A wire with two sharp bends

A hard-walled strip of width 1 has mitred corners. Its centre line comes from infinity, turns 150° left at A, runs 4.5, turns 60° right at B, and goes on for ever. Bound the eigenvalues λₙ of −∇² below the continuum's edge π².

Bounds are rounded outwards (lower ones down, upper ones up), and the sector's radius is rounded down. Gaps and binding energies come from the printed numbers.

A 30° sector of radius 3.863 fits into the outer corner at A, out to the inner corner. The first zero of J₆ is below 9.937, so λ₁ ≤ (9.937/3.863)² ≤ 6.618, which is already below the edge.

Let the two leads start 1/4 beyond the first and last inner corners. Cut each lead off. A hard wall at the cut raises the levels. A Robin wall with the coefficient κ = √(t − ε), where t is that lead's threshold, can only lower any level that lies below the energy ε. With ε at the edge, finite elements (Lehmann–Goerisch from below, Ritz from above) bracket the count:

lead kept, in widths | Robin levels ≥ | hard levels ≤ | count | time
0 | 5.648, 9.515, 10.16 | 6.019, 10.30 | 1 to 2 | 0.3 s
1/2 | 5.798, 9.606, 10.08 | 5.856, 10.10 | 1 to 2 | 0.3 s
3/2 | 5.822, 9.680, 10.05 | 5.833, 9.864, 10.39 | 2 | 0.3 s

Putting ε at each level gives the lower bounds below, and trial tails that decay at the rate κ give the upper ones. Binding is the edge minus the upper bound.

n | κ | lower | upper | binding/edge | gap/binding
1 | 2.009 | 5.8257 | 5.8298 | 40.9% | 0.10%
2 | 0.3605 | 9.73881 | 9.73943 | 1.32% | 0.48%

So exactly two levels lie below the edge. By the same method, a lone bend has its lowest level in [9.7195, 9.7199] at 60° and [5.8233, 5.8309] at 150°. So by the upper bounds λ₁ binds 1.00 times as strongly as the sharpest bend alone. The table gives the trial probabilities (uncertified).

n | AB | both ends
1 | 50.0% | 50.0%
2 | 41.9% | 58.1%